Raising a lower bound a few Pauli strings at a time: one C–O σ bond and two lone pairs of ethynol with its C2–O bond stretched to 2.70 Å

Ethynol (C₂H₂O, SMILES C#CO, with its heavy atoms numbered from the left), with its C2–O bond stretched from 1.30 to 2.70 Å. We keep 6 electrons in 4 atom-centred combinations of RHF/6-31G orbitals, and freeze the other 16. They are 1 = sp(O), 2 = pz(O), 3 = sp(C2→O), 4 = p(O→C2).

With 3 up and 3 down electrons there are 16 determinants, which fit in 4 qubits. Qubits 1 and 2 say which orbital has no up electron, as 00, 10, 01 or 11 for orbitals 1 to 4, and qubits 3 and 4 say which has no down electron. In Pauli strings, with rounded coefficients in millihartree and without its constant or any very small terms, H is defined as the average of this sum and its image under the exchange of qubits 1 ↔ 3 and 2 ↔ 4:
−60 X1 + 133 Z1 + 30 X2 + 345 Z2 − 17 X1X2 + 60 X1Z2 + 17 Y1Y2 + 30 Z1X2 + 313 Z1Z2 + 32 X1X3 − 2 X1Z3 + 65 Z1Z3 − 4 X1X4 + 3 X1Z4 − 100 Z1Z4 + 10 X2X4 + 83 Z2Z4 + 2 X1X2X3 + 60 X1Z2X3 + 2 X1Z2Z3 + 4 X1X2X4 + 14 X1X2Z4 − 3 X1Z2X4 − 3 X1Z2Z4 − 2 Y1Y2X3 + 3 Z1X2X3 + 3 Z1Z2X3 − 2 Y1Y2X4 − 14 Y1Y2Z4 − 90 Z1Z2Z3 − 19 Z1X2X4 + 115 Z1Z2Z4 + 30 X1X2X3X4 − 2 X1X2X3Z4 − 59 Y1Y2X3X4 + 2 X1X2Z3X4 + 6 X1X2Z3Z4 + 32 X1Z2X3Z4 + 2 Y1Y2X3Z4 + 4 X1Z2Z3X4 − 3 X1Z2Z3Z4 + 30 Y1Y2Y3Y4 − 4 Y1Y2Z3X4 − 6 Y1Y2Z3Z4 + 10 Z1X2Z3X4 + 71 Z1Z2Z3Z4

E₀ is the lowest eigenvalue of this H. Its energy is linear in the moments, the expectation values of Pauli strings. As H is real, we can take the state to be real, so that strings with an odd number of Y's have moment zero. We also average the state over the exchange, so that a string and its image have the same moment. Minimizing ⟨H⟩ over all values of the moments that meet a chosen set of necessary conditions is a semidefinite program, and gives a lower bound (the moment or sum-of-squares hierarchy, or bootstrap).

The conditions that we impose are:
- Box bounds: every moment is within ±1.
- The square O†O has ⟨O†O⟩ ≥ 0 for every real combination O of the operators in a chosen basis, so that their moment matrix ⟨A†B⟩ is positive semidefinite. The basis can hold 1 and any string on one or two qubits, times i if it has an odd number of Y's. Products follow from X² = Y² = Z² = 1, XY = iZ, YZ = iX and ZX = iY. A moment enters the program when it first appears in H or in a condition, so a larger basis can bring new unknowns. So we test a candidate on the known part of its matrix, leaving out the operators whose products with it are new moments.

This H is small enough to diagonalize, so we do that first. To make a trial state, we take the main kets of the exact lowest state, and optimize and round their amplitudes. This trial state, which we don't normalize, gives an upper bound. Its kets give the qubits in order, with Z = 1 on 0 and Z = −1 on 1.
ψ = 50|1101⟩ + 50|0111⟩ + 13|0101⟩ + 13|1111⟩ + 3|0100⟩ + 3|0001⟩ − 2|0000⟩ − |1100⟩ − |0011⟩
Its energy is U ≈ −519.714. By the gap we mean U minus the lower bound, and by a gain or loss a rise or fall of the lower bound. We also use E₀ to judge our progress and decide when to stop.

We start with these operators in the basis:
Basis: 1
The bound is then −1901.

At each step we look for single operators or small groups that would rule out the current minimizer, and shortlist them, mainly by cheap estimates that use ψ. We try each candidate by solving again, and keep the one that raises the bound most per operator. Those that we show or work through are picked afterwards: the winner, and a sample that favours large gains and violations. Choices are made before rounding, and ties or very near ties are broken arbitrarily. Gains, losses and computed bounds follow from the rounded gaps, so a very small gain or loss shows as zero. Moments, matrix entries, weights and other diagnostics are each rounded from unrounded values, so they can disagree in the last digits, or show as zero when small. Numbers are computed in floating point unless they are called proved. Proved bounds are rounded outwards, and the windows between them come from the printed numbers. By the minimizer we mean the optimal moments, taken near their analytic centre if they aren't unique.

The dual solution is a certificate: it writes ⟨H⟩ as the bound plus nonnegative terms, such as weighted squares. A term's slack is its value in ψ, so the slacks add up to the gap and show where the bound, or ψ, falls short. In a tight certificate, an operator's square can therefore have a large weight only if the operator nearly annihilates ψ. A certificate's split into squares isn't unique, so squares that we quote in different places can come from different splits.

Step 1. The gap is 1381. We try 22 candidates, and show 10.
Terms with most slack, taking at most one from each block: 313(1 + ⟨Z1Z2⟩) has 313; 83(1 + ⟨Z2Z4⟩) has 165.
(a) The minimizer has ⟨Z1⟩ = −1 (0.00 in ψ), ⟨Z1Z2Z4⟩ = −1 (0.00 in ψ) and ⟨Z1Z2Z3Z4⟩ = −1. For O = Z1 + Z1Z3 + Z2Z4,
⟨O†O⟩ = 3 + 2⟨Z1⟩ + 2⟨Z1Z2Z4⟩ + 2⟨Z1Z2Z3Z4⟩ = 3.00 − 2.00 − 2.00 − 2.00 = −3.00, against 1.3 in ψ.
Adding Z1, Z1Z3 and Z2Z4 would constrain ⟨Z2Z4⟩, ⟨Z1⟩, ⟨Z1Z2Z4⟩, ⟨Z1Z2Z3Z4⟩ and ⟨Z1Z3⟩, whose box-bound terms have slack 165 + 134 + 115 + 9 + 9 = 432. They gain 285, though none of them helps alone.
(b) The minimizer has ⟨X1Z3⟩ = 1 (0.00 in ψ; coefficient −2 in ⟨H⟩, counting every term with this moment), ⟨X2⟩ = −1 (−0.01 in ψ; coefficient 30 in ⟨H⟩), ⟨X1⟩ = 1, ⟨Z1X2⟩ = −1 and ⟨X1X4⟩ = 1. For O = Z1 + X2 − X3 + 1,
⟨O†O⟩ = 4 + 2⟨Z1X2⟩ − 2⟨X1Z3⟩ + 2⟨Z1⟩ − 2⟨X1X4⟩ + 2⟨X2⟩ − 2⟨X1⟩ = 4.00 (diagonal) − 12.00 (cross terms) = −8.00, against 2.9 in ψ.
Adding Z1, X2 and X3 would constrain ⟨Z1⟩, ⟨X1⟩, ⟨X2⟩, ⟨Z1X2⟩ and 2 more, whose box-bound terms have slack 134 + 31 + 30 + 30 + 6 = 231. They gain 63, though none of them helps alone.
Gains from other candidates: Z1, X2 and Z2 → 323; Z1, Z2 and Z1X2 → 323; Z1, Z2 and Z2Z4 → 578; Z1, Z1X2 and Z1X3 → 63; Z1, Z1X2 and X3Z4 → 63; Z1, Z1Z4 and Z2Z4 → 230; X2, X1X2 and X2X3 → 72; Z1Z2 and Z3Z4 → 142.
We keep Z1, Z2 and Z2Z4.

In tables, O combines the new operators, and perhaps some already in the basis, so that its square has a negative average at the minimizer.

Step 2. The gap is 803. We try 50 candidates, and show 9.
Terms with most slack: the square of Z2 + 0.78 Z1 + 0.35 Z2Z4 + 0.41 with weight 195 has 132; 100(1 − ⟨Z1Z4⟩) has 100; 32(1 + ⟨X1X3⟩) has 64.
The off-diagonal moments that lower the minimizer's energy most, relative to ψ, are ⟨X1X3⟩ = −1 (1.00 in ψ; coefficient 32 in ⟨H⟩), ⟨X1Z2X3Z4⟩ = −1 (1.00 in ψ; coefficient 32 in ⟨H⟩) and ⟨Y1Y2X3X4⟩ = 1 (0.01 in ψ; coefficient −59 in ⟨H⟩).
The minimizer has ⟨Z1Z2⟩ = −1.00 (0.00 in ψ), ⟨X1X2⟩ = 1 (0.05 in ψ; coefficient −17 in ⟨H⟩) and ⟨Y1Y2⟩ = −1 (−0.05 in ψ; coefficient 17 in ⟨H⟩). For O = Z1 + Z2 − iY1X2,
⟨O†O⟩ = 3 + 2⟨Z1Z2⟩ − 2⟨X1X2⟩ + 2⟨Y1Y2⟩ = 3.00 − 2.00 − 2.00 − 2.00 = −3.00, against 2.8 in ψ.
Adding iY1X2 would constrain ⟨X1X2⟩, ⟨Y1Y2⟩ and ⟨Y1Y2Z4⟩, whose box-bound terms have slack 16 + 16 + 13 = 45. It gains 36.
Other candidates:
add | O | ⟨O†O⟩ | in ψ | gain
X2, iY1Z2 | Z1 + X2 + iY1Z2 | −3.0 | 1.9 | 118
iY1Z2 | Z1 + 0.7 Z2 + 0.7 iY1Z2 | −0.82 | 1.3 | 52
Z1Z2 | Z1Z2 − Z2Z4 + 0.5 Z1 | −0.40 | 1.3 | 8
X1X3 | X1X3 + 0.9 Z2Z4 + 0.9 | −2.3 | 7.8 | 117
iY1X3 | Z1 + 0.7 Z2 + 0.7 iY1X3 | −0.82 | 3.4 | 30
iY2X3 | iY2X3 − 0.8 Z2 − 0.8 Z2Z4 | −1.3 | 1.0 | 7
Z2Z3 | Z2Z3 − 0.8 Z1 + 0.8 Z2Z4 | −1.4 | 0.89 | 104
Z3Z4 | Z1 + 0.8 Z2 − 0.8 Z3Z4 | −1.4 | 0.89 | 104
We keep X1X3.

Step 3. The gap is 686. We try 50 candidates, and show 13.
(a) The minimizer has ⟨Z2Z4⟩ = −0.71 (0.99 in ψ), ⟨X1Z2⟩ = −1 (−0.48 in ψ; coefficient 60 in ⟨H⟩) and ⟨X1Z4⟩ = −1 (−0.49 in ψ; coefficient 3 in ⟨H⟩). For O = X1Z4 + 0.9 Z2Z4 + 0.9,
⟨O†O⟩ = 2.62 + 1.8⟨X1Z2⟩ + 1.8⟨X1Z4⟩ + 1.62⟨Z2Z4⟩ = 2.62 − 1.80 − 1.80 − 1.15 = −2.13, against 2.5 in ψ.
Adding X1Z4 would constrain ⟨X1Z2⟩, ⟨X1Z4⟩ and ⟨X1Z2Z4⟩, whose box-bound terms have slack 31 + 2 + 2 = 35. It gains 15.
(b) The minimizer has ⟨Z1Z2⟩ = −0.98 (0.00 in ψ), ⟨Z1Z2Z4⟩ = 0.42 (0.00 in ψ) and ⟨Z1Z2Z3⟩ = 1. For O = Z1 + 0.8 Z2 − 0.8 Z3Z4,
⟨O†O⟩ = 2.28 + 1.6⟨Z1Z2⟩ − 1.6⟨Z1Z2Z3⟩ − 1.28⟨Z1Z2Z4⟩ = 2.28 − 1.57 − 1.60 − 0.54 = −1.43, against 0.89 in ψ.
Adding Z3Z4 would constrain ⟨Z1Z4⟩ and ⟨Z1Z2Z3⟩, whose box-bound terms have slack 100 + 12 = 112. It gains 104.
Gains from other candidates: X1Z2 → 37; iY1Z3 → 2; Z1Z3 and Z2Z3 → 189; Z1Z4 → 10; X2X3 → 9; iY2X3 → 7; Z2X3 → 38; Z2Z3 → 103; Z2X4 → 2; Y3Y4 → 6; Z3X4 → 4.
We keep Z3Z4. To see why Z3Z4 and Z1 go together, note that Z3Z4|1101⟩ = Z1|1101⟩. So this ket of ψ is annihilated by Z3Z4 − Z1. Its square averages to 0.26 in ψ, against 1.0 for Z3Z4 alone. The new certificate has Z3Z4 in the square of Z2Z4 − 0.99 Z3Z4 + 0.91 Z2 + 0.9 Z1 + …, with weight 50.

Step 4. The gap is 582. We try 50 candidates, and show 10.
Off the diagonal, the energy is lowered most by ⟨Y1Y2X3X4⟩ = 1 (0.01 in ψ; coefficient −59 in ⟨H⟩), ⟨X1X3⟩ = −0.20 (1.00 in ψ; coefficient 32 in ⟨H⟩) and ⟨X1⟩ = 1 (0.48 in ψ; coefficient −60 in ⟨H⟩).
The minimizer has ⟨X1Z3⟩ = 1 (0.00 in ψ; coefficient −2 in ⟨H⟩) and ⟨X1⟩ = 1 (0.48 in ψ; coefficient −60 in ⟨H⟩). For O = iY1 − 0.7 Z1 + 0.7 X1X3,
⟨O†O⟩ = 1.98 − 1.4⟨X1⟩ − 1.4⟨X1Z3⟩ = 1.98 − 1.40 − 1.40 = −0.82, against 1.3 in ψ.
Adding iY1 would constrain ⟨X1⟩ and ⟨X1Z3⟩, whose box-bound terms have slack 31 + 2 = 33. It gains 47.
Other candidates:
add | O | ⟨O†O⟩ | in ψ | gain
X1 | X1 − Z2Z4 − 1 | −3.0 | 3.0 | 47
X1Z2 | X1Z2 + Z2Z4 + 1 | −3.0 | 3.0 | 46
iY1Z2 | iY1Z2 + 0.7 Z1 − 0.7 X1X3 | −0.82 | 1.3 | 47
Z1Z2 | Z1Z2 − Z2Z4 + Z3Z4 | −3.0 | 1.3 | 96
Z1Z3 | Z1Z3 + Z2Z4 + 1 | −3.0 | 1.5 | 78
X1Z4 | X1Z4 + Z2Z4 + 1 | −3.0 | 3.0 | 23
X2X3 | X2X3 + 0.6 Z1 − 0.6 X1X3 − 0.6 | −1.7 | 2.7 | 8
iY2X4 | Z2 + 0.7 Z1 + 0.7 iY2X4 | −0.79 | 2.0 | 10
iY2Z4 | Z2Z4 + 0.7 iY2Z4 + 0.7 | −0.82 | 3.4 | 21
We keep Z1Z2. Note that Z1Z2|1101⟩ = −Z3Z4|1101⟩. So this ket of ψ is annihilated by Z1Z2 + Z3Z4. Its square averages to 0.26 in ψ, against 1.0 for Z1Z2 alone. The new certificate has Z1Z2 in the square of Z3Z4 + 0.87 Z1Z2 + 0.62 Z2 + 1.02 + …, with weight 41.

Step 5. The gap is 486. We try 50 candidates, and show 7.
(a) The minimizer has ⟨Z1Z2X3⟩ = −1 (0.00 in ψ; coefficient 3 in ⟨H⟩), ⟨X1⟩ = 1 (0.48 in ψ; coefficient −60 in ⟨H⟩), ⟨X1Z2⟩ = −1 (−0.48 in ψ; coefficient 60 in ⟨H⟩) and ⟨Z2⟩ = −0.39. For O = iY1Z2 − 0.6 X1X3 + 0.5 Z1 − 0.5 Z1Z2,
⟨O†O⟩ = 1.86 + 1.2⟨Z1Z2X3⟩ + ⟨X1Z2⟩ − ⟨X1⟩ − 0.5⟨Z2⟩ = 1.86 − 1.20 − 1.00 − 1.00 + 0.20 = −1.14, against 1.4 in ψ.
Adding iY1Z2 would constrain ⟨X1⟩, ⟨X1Z2⟩ and ⟨Z1Z2X3⟩, whose box-bound terms have slack 31 + 31 + 3 = 65. It gains 90.
(b) The minimizer has ⟨X2⟩ = −1 (−0.01 in ψ; coefficient 30 in ⟨H⟩), ⟨Z1X2⟩ = −1 (−0.01 in ψ; coefficient 30 in ⟨H⟩) and ⟨Z1⟩ = 0.06. For O = Z1X2 + 0.7 Z1 + 0.7,
⟨O†O⟩ = 1.98 + 1.4⟨X2⟩ + 1.4⟨Z1X2⟩ + 0.98⟨Z1⟩ = 1.98 − 1.40 − 1.40 + 0.06 = −0.76, against 2.0 in ψ.
Adding Z1X2 would bring in the new moment ⟨Z1X2Z3Z4⟩, and constrain ⟨X2⟩ and ⟨Z1X2⟩, whose box-bound terms have slack 30 + 30 = 60. It gains 56.
Gains from other candidates: iY3 → 49; iY1X2 → 29; Z1X3 → 18; X2X4 → 30; iY2X4 → 13.
We keep iY1Z2.

Step 6. The gap is 396. We try 50 candidates, and show 10.
Terms with most slack: 59(1 − ⟨Y1Y2X3X4⟩) has 58; the square of Z2 + 0.76 Z1 + 0.71 Z2Z4 + 0.56 + … with weight 141 has 50; 30(1 + ⟨X2⟩) has 30.
(a) The minimizer has ⟨Z1X2⟩ = −1 (−0.01 in ψ; coefficient 30 in ⟨H⟩), ⟨Y1Y2⟩ = −1 (−0.05 in ψ; coefficient 17 in ⟨H⟩) and ⟨X1Z2⟩ = −0.36. For O = X2 + 0.8 Z1 + 0.8 iY1Z2,
⟨O†O⟩ = 2.28 + 1.6⟨Z1X2⟩ + 1.6⟨Y1Y2⟩ + 1.28⟨X1Z2⟩ = 2.28 − 1.60 − 1.60 − 0.46 = −1.38, against 1.6 in ψ.
Adding X2 would bring in the new moment ⟨Z1Z2X4⟩, and constrain ⟨X2⟩, ⟨Z1X2⟩, ⟨Y1Y2⟩ and ⟨X1X2X3⟩, whose box-bound terms have slack 30 + 30 + 16 + 2 = 78. It gains 64.
(b) The minimizer has ⟨X2⟩ = −1 (−0.01 in ψ; coefficient 30 in ⟨H⟩), ⟨X1X2⟩ = 1 (0.05 in ψ; coefficient −17 in ⟨H⟩) and ⟨X1⟩ = 0.60. For O = Y1Y2 − 0.9 iY1Z2 + 0.9 Z1Z2,
⟨O†O⟩ = 2.62 + 1.8⟨X2⟩ − 1.8⟨X1X2⟩ − 1.62⟨X1⟩ = 2.62 − 1.80 − 1.80 − 0.97 = −1.95, against 1.7 in ψ.
Adding Y1Y2 would constrain ⟨X2⟩, ⟨X1X2⟩, ⟨Y1Y2⟩ and ⟨Y1Y2Z3Z4⟩, whose box-bound terms have slack 30 + 16 + 16 + 6 = 68. It gains 43.
Gains from other candidates: iY2 → 51; iX1Y2 → 43; Z1X2 → 56; iZ1Y2 → 61; Z1X4 → 6; iZ2Y3 → 3; iX2Y4 → 7; iY2Z4 → 7.
We keep X2. The new certificate has X2 in the square of Z2 + 0.8 Z2Z4 + 0.43 X2 + 0.68 + …, with weight 51, and its cross terms with X2 supply all of the coefficient 30 of ⟨X2⟩ in ⟨H⟩.

Step 7. The gap is 332. We try 50 candidates, and show 6.
Off the diagonal, the energy is lowered most by ⟨Y1Y2X3X4⟩ = 1 (0.01 in ψ; coefficient −59 in ⟨H⟩), ⟨X1X2X3X4⟩ = −1 (−0.01 in ψ; coefficient 30 in ⟨H⟩) and ⟨Y1Y2Y3Y4⟩ = −1 (−0.01 in ψ; coefficient 30 in ⟨H⟩).
add | O | ⟨O†O⟩ | in ψ | gain
iY2 | iY1Z2 + 0.8 X2 − 0.8 Z1Z2 − 0.6 iY2 | −0.19 | 0.82 | 2
Z4 | X1X3 + 0.8 Z2 + 0.8 Z4 | −1.0 | 0.36 | 34
X1X2 | X1X2 − 0.7 X1X3 + 0.7 Z3Z4 | −0.82 | 1.8 | 31
X1X4 | Z2 + X1X3 − X1X4 | −2.8 | 1.0 | 10
Z2Z3 | Z2Z3 + 0.7 Z1Z2 + 0.7 Z3Z4 − 0.6 Z1 | −0.84 | 0.72 | 39
Z2X4 | X1X3 + 0.7 Z2 − 0.7 Z2X4 | −0.67 | 0.59 | 3
We keep Z2Z3. Note that Z2Z3|1101⟩ = −Z1Z2|1101⟩. So this ket of ψ is annihilated by Z2Z3 + Z1Z2. Its square averages to 0.27 in ψ, against 1.0 for Z2Z3 alone. The new certificate has Z2Z3 in the square of Z1Z2 + 0.95 Z2Z3 − 0.89 iY1Z2 − 0.77 Z1 + …, with weight 34.

Step 8. The gap is 292.7. We try 50 candidates, and show 12.
Terms with most slack: 59(1 − ⟨Y1Y2X3X4⟩) has 58; the square of Z2 + 0.76 Z1 + 0.5 Z2Z4 + 0.61 + … with weight 139 has 33; 30(1 + ⟨X1X2X3X4⟩) has 30.
(a) The minimizer has ⟨Z1X2X4⟩ = 1 (−0.01 in ψ; coefficient −19 in ⟨H⟩) and ⟨Z1Z3⟩ = −0.87. For O = Z1Z2 + Z2Z3 − iY2X4,
⟨O†O⟩ = 3 + 2⟨Z1Z3⟩ − 4⟨Z1X2X4⟩ = 3.00 − 1.74 − 4.00 = −2.74, against 1.3 in ψ.
Adding iY2X4 would bring in the new moments ⟨X2Z4⟩ and ⟨Z1Y2Y4⟩, and constrain ⟨Z1X2X4⟩ and ⟨X2X4⟩, whose box-bound terms have slack 19 + 10 = 29. It gains 24.8.
(b) The minimizer has ⟨Y1Y2X4⟩ = 1 (0.04 in ψ; coefficient −2 in ⟨H⟩), ⟨X1X2X3X4⟩ = −1 (−0.01 in ψ; coefficient 30 in ⟨H⟩), ⟨X1Z2⟩ = −0.40 and ⟨Z1Z2X3⟩ = −0.63. For O = X2X4 − 0.8 iY1Z2 + 0.7 X1X3 − 0.6 Z1,
⟨O†O⟩ = 2.49 − 1.6⟨Y1Y2X4⟩ + 1.4⟨X1X2X3X4⟩ − 1.2⟨Z1X2X4⟩ + 1.12⟨Z1Z2X3⟩ + 0.96⟨X1Z2⟩ = 2.49 − 1.60 − 1.40 − 1.20 − 0.71 − 0.38 = −2.80, against 2.0 in ψ.
Adding X2X4 would bring in the new moment ⟨Y2Y4⟩, and constrain ⟨X1X2X3X4⟩, ⟨Z1X2X4⟩, ⟨X2X4⟩ and ⟨Y1Y2X4⟩, whose box-bound terms have slack 30 + 19 + 10 + 2 = 61. It gains 28.1.
Gains from other candidates: Z3 → 1.4; Z3, X1X4 and X2X4 → 65.1; iX1Y2 → 28.0; iY1X2, X1X4 and X2X4 → 70.3; X1X4 → 13.3; X1X4 and X2X4 → 53.6; Z1Z4 → 16.8; iY2X3 → 11.4; X3Z4 → 9.0; Y3Y4 → 25.1.
We keep X2X4. The new certificate has X2X4 in the square of X2X4 + 0.85 X1X3 − 0.54 Z1 + 0.38 Z3Z4 + …, with weight 18, and its cross terms with X2X4 supply all of the coefficient −19 of ⟨Z1X2X4⟩ in ⟨H⟩.

Step 9. The gap is 264.6. We try 50 candidates, and show 11.
(a) The minimizer has ⟨X1Z2X4⟩ = 1 (−0.05 in ψ; coefficient −3 in ⟨H⟩), ⟨X1X2⟩ = 1 (0.05 in ψ; coefficient −17 in ⟨H⟩), ⟨Y1Y2⟩ = −0.37, ⟨Z1Z2⟩ = −0.52 and ⟨Z1X2X4⟩ = 0.49. For O = iX1Y2 − 0.8 Z2 + 0.8 X2X4 − 0.6 Z1,
⟨O†O⟩ = 2.64 − 1.6⟨X1X2⟩ − 1.6⟨X1Z2X4⟩ + 1.2⟨Y1Y2⟩ + 0.96⟨Z1Z2⟩ − 0.96⟨Z1X2X4⟩ = 2.64 − 1.60 − 1.60 − 0.44 − 0.50 − 0.47 = −1.97, against 2.6 in ψ.
Adding iX1Y2 would bring in the new moment ⟨X1X2Z3⟩, and constrain ⟨X1X2⟩, ⟨X1X2Z4⟩ and ⟨X1Z2X4⟩, whose box-bound terms have slack 16 + 13 + 3 = 32. It gains 29.5.
(b) The minimizer has ⟨X1Z3⟩ = 1 (0.00 in ψ; coefficient −2 in ⟨H⟩) and ⟨X1X2X4⟩ = −1 (−0.04 in ψ; coefficient 4 in ⟨H⟩). For O = X3 − 0.8 Z1 + 0.8 X2X4,
⟨O†O⟩ = 2.28 − 1.6⟨X1Z3⟩ + 1.6⟨X1X2X4⟩ − 1.28⟨Z1X2X4⟩ = 2.28 − 1.60 − 1.60 − 0.63 = −1.55, against 2.2 in ψ.
Adding X3 would constrain ⟨X1X2X4⟩, ⟨X1X4⟩, ⟨X1Z3⟩, ⟨X1Z4⟩ and ⟨X1Z2Z4⟩, whose box-bound terms have slack 4 + 4 + 2 + 2 + 2 = 14. It gains 13.9.
Gains from other candidates: X1X2 → 27.7; X1Z3 → 8.3; iY1Z3 → 5.4; X1X4 → 25.5; Z1Z4 → 16.6; X2X3 → 24.9; X3X4 → 24.3; iY3X4 → 22.4; Y3Y4 → 26.3.
We keep iX1Y2.

Step 10. The gap is 235.1. We try 51 candidates, and show 8.
(a) The minimizer has ⟨Y1Y2Z4⟩ = 1 (0.05 in ψ; coefficient −14 in ⟨H⟩), ⟨Z1Z2⟩ = −0.57 (0.00 in ψ) and ⟨X1X2Z4⟩ = −0.50 (−0.05 in ψ; coefficient 14 in ⟨H⟩). For O = Z2Z3 + iX3Y4 + 0.8 Z2Z4,
⟨O†O⟩ = 2.64 − 2⟨Y1Y2Z4⟩ + 1.6⟨Z1Z2⟩ + 1.6⟨X1X2Z4⟩ = 2.64 − 2.00 − 0.91 − 0.80 = −1.07, against 2.5 in ψ.
Adding iX3Y4 would bring in the new moments ⟨X1Y2X3Y4⟩ and ⟨X1Y2Y3Z4⟩, and constrain ⟨Y1Y2Z4⟩, whose box-bound term has slack 13. It gains 13.6.
(b) The minimizer has ⟨X1Z2Z4⟩ = 1 (0.49 in ψ; coefficient −3 in ⟨H⟩) and ⟨Z1X2⟩ = −0.03. For O = Z1Z4 + 0.8 iX1Y2 − 0.6 iY1Z2 + 0.6 Z2Z4,
⟨O†O⟩ = 2.36 − 1.6⟨Y1Y2Z4⟩ − 1.2⟨X1Z2Z4⟩ + 1.2⟨Z1Z2⟩ + 0.96⟨Z1X2⟩ + 0.96⟨X1X2Z4⟩ = 2.36 − 1.60 − 1.20 − 0.68 − 0.03 − 0.48 = −1.63, against 1.6 in ψ.
Adding Z1Z4 would bring in the new moment ⟨Z1X2Z4⟩, and constrain ⟨Y1Y2Z4⟩ and ⟨X1Z2Z4⟩, whose box-bound terms have slack 13 + 2 = 15. It gains 30.7.
Gains from other candidates: Z4 → 28.1; iY1X2 → 15.0; iX1Y3 and iX2Y4 → 29.6; Z1X3 → 9.6; X3X4 → 15.1; Y3Y4 → 17.5.
We keep Z1Z4. Note that Z1Z4|1101⟩ = −Z1|1101⟩. So this ket of ψ is annihilated by Z1Z4 + Z1. Its square averages to 0.010 in ψ, against 1.0 for Z1Z4 alone. The new certificate has Z1Z4 in the square of Z1Z4 + 0.93 Z1 + 0.87 Z2 + 0.25 iX1Y2 + …, with weight 28, and its cross terms with Z1Z4 supply all of the coefficient −14 of ⟨Y1Y2Z4⟩ in ⟨H⟩.

Step 11. The gap is 204.4. We try 50 candidates, and show 10.
Off the diagonal, the energy is lowered most by ⟨Y1Y2X3X4⟩ = 1 (0.01 in ψ; coefficient −59 in ⟨H⟩), ⟨X1Z2X3Z4⟩ = −0.06 (1.00 in ψ; coefficient 32 in ⟨H⟩), ⟨Y1Y2Y3Y4⟩ = −1 (−0.01 in ψ; coefficient 30 in ⟨H⟩) and ⟨X1X3⟩ = 0.13 (1.00 in ψ; coefficient 32 in ⟨H⟩).
add | O | ⟨O†O⟩ | in ψ | gain
X3 | X3 − 0.8 Z1 + 0.8 X2X4 | −1.5 | 2.2 | 12.8
Z4 | X1X3 + X2X4 − 0.9 Z1 + 0.9 Z4 | −0.79 | 1.8 | 13.9
X1Z2, X3X4, Y3Y4 | X1Z2 − 0.9 X3X4 + 0.8 X1X3 + 0.7 Y3Y4 | −4.2 | 2.1 | 30.4
iY1X2 | X1X3 − 0.8 iY1X2 + 0.6 X2X4 | −0.59 | 2.1 | 7.9
iY1X3 | iY1Z2 + iY1X3 + 0.4 X2X4 + 0.3 Z1Z4 | −0.39 | 1.0 | 4.5
Z1X3 | Z1X3 + 0.9 Z1Z2 − 0.9 Z2Z4 | −2.1 | 1.7 | 14.0
iY1X4 | Z1 − 0.8 iY1X4 + 0.6 Z2 | −0.44 | 1.9 | 4.5
X2X3 | X2X3 + 0.9 Z1Z4 − 0.9 | −2.1 | 2.4 | 11.5
Y2Y3 | Z2Z3 + 0.8 Y2Y3 + 0.6 Z1Z2 | −0.60 | 0.88 | 2.0
X3Z4 | X3Z4 − 0.9 Z1Z2 + 0.9 Z2Z4 | −2.1 | 1.7 | 10.9
We keep Z1X3.

Step 12. The gap is 190.4. We try 50 candidates, and show 10.
Terms with most slack: 59(1 − ⟨Y1Y2X3X4⟩) has 58; the square of X1X3 + 0.88 X2X4 + 0.77 Z2 + 0.52 Z2Z4 + … with weight 19 has 44.
add | O | ⟨O†O⟩ | in ψ | gain
iY1 | Z1 + 0.8 Z2 + 0.6 Z2Z4 − 0.6 Z3Z4 − 0.4 iY1 − 0.4 X2X4 | −0.046 | 0.31 | 9.8
Z3 | X2X4 − 0.9 Z1 − 0.9 Z3 + 0.7 X1X3 | −0.89 | 1.7 | 9.7
Z4 | Z4 + 0.9 Z1X3 − 0.8 Z1 | −1.1 | 1.8 | 18.8
X1X2 | X1X2 − 0.9 X1X3 − 0.9 X2X4 | −2.3 | 2.4 | 12.2
X1X2, Y1Y2, Y3Y4 | X1X2 − Y1Y2 − 0.8 Y3Y4 + 0.8 Z3Z4 | −4.2 | 3.1 | 73.1
X1X4 | X1X4 + 0.9 Z2Z3 − 0.9 | −2.1 | 2.4 | 9.3
X2Z3 | iX1Y2 − 0.9 X2Z3 − 0.4 X2 | −0.15 | 1.6 | 0.5
iX2Y4 | Z1Z4 + 0.9 Z3Z4 − 0.7 iX2Y4 + 0.3 Z1X3 | −0.42 | 0.56 | 8.7
X3X4 | X3X4 − 0.9 X1X3 − 0.9 X2X4 | −2.3 | 2.4 | 11.5
Y3Y4 | Z1Z2 − 0.8 Y3Y4 + 0.6 Z2Z3 | −0.57 | 0.87 | 6.6
We keep X1X2, Y1Y2 and Y3Y4. Note that X1X2|1101⟩ = iX1Y2|1101⟩. So this ket of ψ is annihilated by X1X2 − iX1Y2. Its square averages to 0.010 in ψ, against 1.0 for X1X2 alone. The new certificate has X1X2 in the square of X1X2 − 0.69 Y3Y4 − 0.51 Y1Y2 − 0.41 iX1Y2 + …, with weight 43, and its cross terms with X1X2 supply all of the coefficient −59 of ⟨Y1Y2X3X4⟩ in ⟨H⟩.

Steps 13 to 24, showing only what we keep:
step | gap | add | O | ⟨O†O⟩ | in ψ | gain
13 | 117.3 | X3X4 | X1X2 + X3X4 − 0.7 Y1Y2 − 0.7 Y3Y4 | −1.7 | 2.9 | 25.9
14 | 91.4 | iY1X2 | Y1Y2 − 0.8 X1X2 + 0.7 iY1X2 + 0.7 Y3Y4 + 0.6 iX1Y2 − 0.4 X3X4 | −0.54 | 0.77 | 22.8
15 | 68.6 | Z4 | Z4 + Z1X3 − 0.7 Z1 + 0.3 X2X4 | −0.75 | 1.9 | 19.8
16 | 48.8 | Z1Z3 | Z1Z3 + 0.8 X2X4 + 0.7 | −0.76 | 0.90 | 9.5
17 | 39.3 | X1Z2 | X1Z2 − 0.7 X3X4 + 0.7 Y3Y4 | −0.90 | 2.0 | 8.4
18 | 30.9 | X2X3 | Z1Z4 + 0.8 X2X3 + 0.7 Z1 | −0.75 | 0.71 | 6.4
19 | 24.52 | iZ2Y3 | Z2Z3 + 0.9 Z1Z2 − 0.7 iZ2Y3 − 0.5 Z1X3 − 0.4 iY1Z2 | −0.077 | 0.043 | 3.56
20 | 20.96 | X1, iY1Z3, iY2X4 | iY1Z3 − 0.8 iY2X4 − 0.6 X1 | −0.60 | 0.90 | 9.56
21 | 11.40 | Z2X3 | (no short one found with round coefficients and a sizeable violation) | – | – | 1.39
22 | 10.01 | Y1Y4 | X1X2 − 0.9 iX1Y2 − 0.7 Y1Y2 − 0.63 iY1X2 − 0.6 Y3Y4 + 0.45 Y1Y4 | −0.014 | 0.10 | 1.24
23 | 8.77 | iX1Y4 | Y1Y2 + 0.9 iY1X2 − 0.8 X1X2 + 0.7 iX1Y2 − 0.67 X3X4 + 0.55 iX1Y4 | −0.025 | 0.070 | 1.89
24 | 6.88 | X3, X1Z4 | X1 + 0.8 X3 + 0.7 Z2X3 + 0.6 X1Z4 + 0.5 X1Z2 + 0.4 X2X4 | −0.14 | 0.12 | 3.25

With 31 operators added, the bound is −523.34 and the gap is 3.63. We stop here to keep the program small.

Putting every allowed operator into the basis would leave a gap of 0.188.

The sum-of-squares certificate for the conditions that we chose, rounded to rational numbers and verified in exact arithmetic, proves E₀ ≥ −523.35. These are some of its main squares:
weight | operator | slack
47 | Y1Y2 − 0.98 X1X2 + 0.97 iX1Y2 + 0.96 iY1X2 + … | 2.07
46 | Z2Z4 + 0.68 Z2 + 0.52 Z1 + 0.46 Z1Z4 + … | 0.54
25 | Z2Z3 − 0.76 Z1 + 0.59 Z1Z2 + 0.49 Z3Z4 + … | 0.20
17 | Z1Z3 − 0.85 Z2 − 0.81 Z3Z4 − 0.66 Z1Z2 + … | 0.52
6.0 | X1 + 0.86 Z1Z4 − 0.8 Z4 − 1.01 + … | 0.29
1.6 | iY1Z3 + 0.8 X1Z4 + 0.65 X3 + 0.61 Z2X3 + … | 0.03

With the trial state, we have proved −523.35 ≤ E₀ ≤ −519.71, a window of 3.64. Our earlier diagonalization gave E₀ ≈ −519.90, so the lower bound is off by 3.45 and the upper by 0.19.